Two electrons in a double well, in one dimension

Two electrons (ħ = m = 1) move in the continuum on the whole line, in the potential v(x) = −4 exp(−(x + 1.5)²) − 4.5 exp(−(x − 1.5)²). They have the softened Coulomb repulsion w(r) = 2/√(r² + 0.25). E is the lowest singlet, and E′ the lowest triplet.

Bounds, including those on v and orbital energies, are rounded outwards (lower ones down, upper ones up). Gaps come from the printed numbers.

Cutting the line at ±5 with Neumann conditions can only lower E, and v ≥ −0.001 outside. With one or two electrons out there, their repulsion dropped and the rest bounded as below, the energy is at least −3.199 − 0.001 = −3.200 or −2 × 0.001 = −0.002. So a lower bound for |x| < 5 holds on the whole line, up to −3.200.

Inside the cuts, orbitals 1 to 4 have energies of at least −3.199, −2.784, −1.157, −0.690. Dropping w gives E ≥ −2 × 3.199 = −6.398.

A preliminary trial state gives E ≤ −5.29. Bazley's inequality w ≥ P[P(w + c)⁻¹P]⁻¹P − c holds for any projection P and shift c > 0. If P keeps the orbital products with energy under the cutoff −5.29 + c, all others stay at or above −5.29, and a finite matrix gives the bound. For the orbitals (1,1) alone, ⟨w⟩ ≈ 2.857 would become 1/0.21367 − 2 ≈ 2.680 at c = 2. The cutoff −3.29 keeps seven singlets and gives −5.297. The final trial state's main configurations in the first eight orbitals have these uncertified weights.
orbitals | energy | in that matrix's lowest state | in the final trial state
(1,2) | −3.199 − 2.784 = −5.983 | 0.9729 | 0.9728
(1,1) | −2 × 3.199 = −6.398 | 0.0132 | 0.0131
(2,2) | −2 × 2.784 = −5.568 | 0.0062 | 0.0063
(1,3) | −3.199 − 1.157 = −4.356 | 0.0034 | 0.0034
(2,3) | −2.784 − 1.157 = −3.941 | 0.0026 | 0.0026
(1,4) | −3.199 − 0.690 = −3.889 | 0.0014 | 0.0014
(2,4) | −2.784 − 0.690 = −3.474 | 0.0002 | 0.0002
all others | – | 0.0001 | 0.0002

Rayleigh–Ritz with walls at ±5 gives upper bounds, and gaps are relative to w's effect, 1.10.
c | cutoff | Neumann states | lower | upper | gap | time
2 | −3.29 | 7 | −5.29633 | −5.29561 | 0.065% | 30 ms
5 | −0.29 | 26 | −5.296138 | −5.296107 | 0.0028% | 30 ms
10 | 4.71 | 72 | −5.296136 | −5.296119 | 0.0015% | 30 ms
So −5.296136 ≤ E ≤ −5.296119. Removing one electron leaves one electron in [−3.19842, −3.19841], costing 2.097699 to 2.097726.

The same method encloses the other state.
state | bound without w (inside the cuts) | main orbitals and weight | lower | upper | minus E
lowest triplet | −5.983 | (1,2), 99% | −5.295309 | −5.295290 | [0.000810, 0.000846]

Other repulsions give:
w | E | E′ − E
0.2/√(r² + 0.25) | [−6.11471, −6.11469] | [0.20276, 0.20280]
0.5/√(r² + 0.25) | [−5.82015, −5.82013] | [0.01276, 0.01280]
1/√(r² + 0.25) | [−5.63768, −5.63766] | [0.00285, 0.00289]
3/√(r² + 0.25) | [−4.96263, −4.96260] | [0.00030, 0.00036]